Temple and Schur bounds for Fe₄ as a sulfide-bridged cubane

Sites 1, 2 are Fe³⁺ (s = 5/2); sites 3, 4 are Fe²⁺ (s = 2). H = Σ J Sᵢ·Sⱼ over 6 bonds (model values, cm⁻¹):
J = 280 on 1–3
J = 250 on 1–2, 1–4
J = 100 on 2–3, 2–4
J = 50 on 3–4
Bound E(S), the lowest energy of total spin S, and find the ground state's spin.

Bounds are rounded outwards (lower ones down, upper ones up), and the squared elements w and the terms of Schur's sum are rounded up. Errors and differences come from the printed numbers.

With S(…) summing spins, H is H₀ = 50 S₃·S₄ + 100 S₂·S(3,4) + 250 S₁·S(2,3,4) plus V = 30 S₁·S₃. If S(3,4) and S(2,3,4) have spins a and b, H₀ has Kambe's levels ε = −25 a(a+1) − 75 b(b+1) + 125 S(S+1) − 1831.25. Also 30 S₁·S₃ ≥ −30×2×(5/2 + 1) = −210.

By Weyl, a sector's nth level is at least its nth ε − 210; ρ is this bound for n = 2. Its first Kambe state has ⟨H⟩ = η ≥ E, where each bond of V adds J × projection factors × the dot product of the groups it joins. V's squared elements w to other states follow from 6j symbols, and only nonzero ones are listed. Temple gives E ≥ η − Σw/(ρ − η) if η < ρ. The Schur complement gives E ≥ L if L < ρ and Σ w/(ε − 210 − L) ≤ η − L.

S = 3, 20 multiplets: (a, b) = (4, 11/2) at ε = −3512.5, (3, 11/2) at −3312.5, (4, 9/2) at −2687.5, (3, 9/2) at −2487.5, …
  η = −3512.5 + 30×(47/143)×(−65/4) = −40400/11, between −3672.728 and −3672.727, and ρ = −3522.5.
  To (3, 11/2) at −3312.5: w = 30²×1625/1936 < 755.5
  To (4, 9/2) at −2687.5: w = 30²×273/242 < 1016
  To (3, 9/2) at −2487.5: w = 30²×351/242 < 1306
  Temple: E ≥ −3672.728 − 3077.5/150.227 ≥ −3693.22.
  Schur: L = −3680.15 works, as 755.5/157.65 + 1016/782.65 + 1306/982.65 ≤ 4.793 + 1.299 + 1.33 = 7.422 ≤ 7.422.

S = 4, 19 multiplets: (a, b) = (4, 13/2) at ε = −3487.5, (4, 11/2) at −2512.5, (3, 11/2) at −2312.5, (4, 9/2) at −1687.5, …
  η = −3487.5 + 30×(4/13)×(−75/4) = −95175/26, between −3660.577 and −3660.576, and ρ = −2722.5.
  To (4, 11/2) at −2512.5: w = 30²×350/507 < 621.4
  To (3, 11/2) at −2312.5: w = 30²×70/39 < 1616
  Temple: E ≥ −3660.577 − 2237.4/938.076 ≥ −3662.97.
  Schur: L = −3662.66 works, as 621.4/940.16 + 1616/1140.16 ≤ 0.661 + 1.418 = 2.079 ≤ 2.083.

Diagonalization certifies −3678.1627 ≤ E(3) ≤ −3678.1626. Errors from that upper end, relative to η − E ≈ −3672.727 + 3678.1626 = 5.4356, with Schur and Ritz keeping the lowest Kambe states exactly:
  Weyl: ≥ −3722.5 (816%)
  Temple: ≥ −3693.22 (277%)
  1 state: ≥ −3680.15 (37%), ≤ −3672.727 (100%)
  2 states: ≥ −3678.48 (5.8%), ≤ −3676.00 (40%)
  3 states: ≥ −3678.27 (2.0%), ≤ −3677.17 (18%)
  5 states: ≥ −3678.1636 (0.018%), ≤ −3678.1550 (0.14%)
Second-order perturbation theory, −3672.727 − 755.5/200 − 1016/825 − 1306/1025 ≈ −3679.01, is too low by 16% of η − E.

For other spins Weyl gives E(2) ≥ −3647.5 from (4, 9/2), E(1) ≥ −3472.5 from (4, 7/2), E(0) ≥ −3197.5 from (4, 5/2), and no less for the rest. So S = 3 is lowest, by between −3662.66 + 3678.1626 = 15.5026 and −3660.576 + 3678.1627 = 17.5867 cm⁻¹.